A ground-state bootstrap for a spin-½ chain with XXX, XZX and ZZZ terms

Each site n ∈ ℤ has a spin ½, with Pauli matrices Xₙ, Yₙ, Zₙ, and

H = Σₙ [−XₙXₙ₊₁Xₙ₊₂ + 2 XₙZₙ₊₁Xₙ₊₂ + 1.5 ZₙZₙ₊₁Zₙ₊₂].

Without a trial state, bound ⟨XₙZₙ₊₁Xₙ₊₂⟩ and the energy per site, e, in every translation-invariant ground state.

Bounds are rounded outwards (lower ones down, upper ones up). Widths and percentages come from the printed bounds.

A ground state is stationary and no local operator A can lower its energy, so ⟨[H, A]⟩ = 0 and ⟨A†[H, A]⟩ ≥ 0. Here

[H, Xₙ] = 2i(1.5Zₙ₋₂Zₙ₋₁Yₙ + 2Xₙ₋₁YₙXₙ₊₁ + 1.5Zₙ₋₁YₙZₙ₊₁ + 1.5YₙZₙ₊₁Zₙ₊₂),
[H, Yₙ] = 2i(−Xₙ₋₂Xₙ₋₁Zₙ + 2Xₙ₋₂Zₙ₋₁Zₙ − 1.5Zₙ₋₂Zₙ₋₁Xₙ − 2Xₙ₋₁XₙXₙ₊₁ − Xₙ₋₁ZₙXₙ₊₁ − 1.5Zₙ₋₁XₙZₙ₊₁ − 1.5XₙZₙ₊₁Zₙ₊₂ − ZₙXₙ₊₁Xₙ₊₂ + 2ZₙZₙ₊₁Xₙ₊₂),
[H, Zₙ] = 2i(Xₙ₋₂Xₙ₋₁Yₙ − 2Xₙ₋₂Zₙ₋₁Yₙ + Xₙ₋₁YₙXₙ₊₁ + YₙXₙ₊₁Xₙ₊₂ − 2YₙZₙ₊₁Xₙ₊₂).

A semidefinite program over locally translation-invariant density matrices on three spins gives only ⟨XₙZₙ₊₁Xₙ₊₂⟩ ≤ 1. Each line adds one equation, or the real part of one inequality, rescaled and with its strings translated to the origin. It was picked for its gain and brevity, from up to 12 violated ones tried at that step. Its value at the previous optimum and the program's new bound follow.
- A = Z₁Z₂: ⟨X₁X₂X₃ − 4X₁Z₂X₃⟩ ≥ 0 (was −4.00), and now ⟨XₙZₙ₊₁Xₙ₊₂⟩ ≤ 0.243.
- A = 3X₁X₂ − Z₁X₂: ⟨6X₁X₂X₃ − 6X₁X₂Z₃ + 70X₁Z₂X₃ + 3X₁Z₂Z₃ − 6Z₁X₂X₃ − 9Z₁X₂Z₃ − 3Z₁Z₂X₃ + 63Z₁Z₂Z₃⟩ ≤ 0 (was 22.80), and now ⟨XₙZₙ₊₁Xₙ₊₂⟩ ≤ 0.234.
- A = Y₁: ⟨4X₁X₂X₃ + 2X₁X₂Z₃ + 2X₁Z₂X₃ − X₁Z₂Z₃ + 2Z₁X₂X₃ + 3Z₁X₂Z₃ − Z₁Z₂X₃⟩ = 0 (was 5.64), and now ⟨XₙZₙ₊₁Xₙ₊₂⟩ ≤ 0.223.
- A = 2X₁X₂ − X₁Z₂ + 2Z₁Z₂: ⟨22X₁X₂X₃ + 40X₁X₂Z₃ − 100X₁Z₂X₃ − 12X₁Z₂Z₃ + 32Z₁X₂X₃ − 16Z₁Z₂X₃ − 33Z₁Z₂Z₃⟩ ≥ 0 (was −30.57), and now ⟨XₙZₙ₊₁Xₙ₊₂⟩ ≤ 0.190.

Starting afresh from e ≤ 3.641:
- A = Y₁Z₂: ⟨4X₁X₂X₃ − 12X₁Z₂X₃ − 9Z₁Z₂Z₃⟩ ≥ 0 (was −21.29), and now e ≤ 0.328.
- A = Y₁ + Y₂ − 2iY₁Y₂: ⟨22X₁X₂X₃ − X₁X₂Z₃ − 24X₁Z₂X₃ − 2X₁Z₂Z₃ − Z₁X₂X₃ + 6Z₁X₂Z₃ − 2Z₁Z₂X₃ − 21Z₁Z₂Z₃⟩ ≥ 0 (was −19.09), and now e ≤ 0.237.
- A = 2Z₁ + iX₁Y₂ − iZ₁Y₂: ⟨46X₁X₂X₃ + 6X₁X₂Z₃ − 50X₁Z₂X₃ + 9X₁Z₂Z₃ + 10Z₁X₂X₃ − 3Z₁X₂Z₃ + 11Z₁Z₂X₃ − 15Z₁Z₂Z₃⟩ ≥ 0 (was −52.49), and now e ≤ 0.096.
The short conditions tried left ⟨XₙZₙ₊₁Xₙ₊₂⟩ ≥ −1 almost or wholly unchanged.

The state may be averaged over complex conjugation and over the Pauli strings that commute with H, which settles many equations. With the remaining ones that fit the window (for single strings A within it), and the inequalities of all A on k adjacent spins, the bounds are as follows. Widths are those of e, relative to the estimate |e| ≈ 2.29873 from the trial state below.

spins | k | equations | ⟨XₙZₙ₊₁Xₙ₊₂⟩ | e | width / |e| | time
3 | 2 | 1 | −1 to 0.169 | −3.641 to 0.001 | 158% | 0.06 s
4 | 2 | 1 | −0.944 to 0.117 | −2.637 to 0.001 | 115% | 0.07 s
5 | 3 | 2 | −0.915 to −0.029 | −2.514 to −1.023 | 65% | 0.2 s
6 | 4 | 28 | −0.857 to −0.173 | −2.514 to −1.383 | 49% | 7 s

A matrix-product state of bond dimension 32 has ⟨XₙZₙ₊₁Xₙ₊₂⟩ = −0.8087 and proves e ≤ −2.29873. On six spins:

conditions | ⟨XₙZₙ₊₁Xₙ₊₂⟩
equations only | −0.857 to 0.857
equations, k = 1 | −0.857 to 0.278
equations, k = 2 | −0.857 to 0.100
equations, k = 3 | −0.857 to −0.045
equations, k = 4 | −0.857 to −0.173
e ≤ −2.29873 only | −0.959 to −0.335
equations, k = 4, e ≤ −2.29873 | −0.848 to −0.548

On six spins positivity alone gives e ≥ −2.514, and commutators add nothing to these digits. Without a trial state, the best bounds are −0.857 ≤ ⟨XₙZₙ₊₁Xₙ₊₂⟩ ≤ −0.173 and −2.514 ≤ e ≤ −1.383. They come from the first table's row for six spins. The programs' certificates are not printed.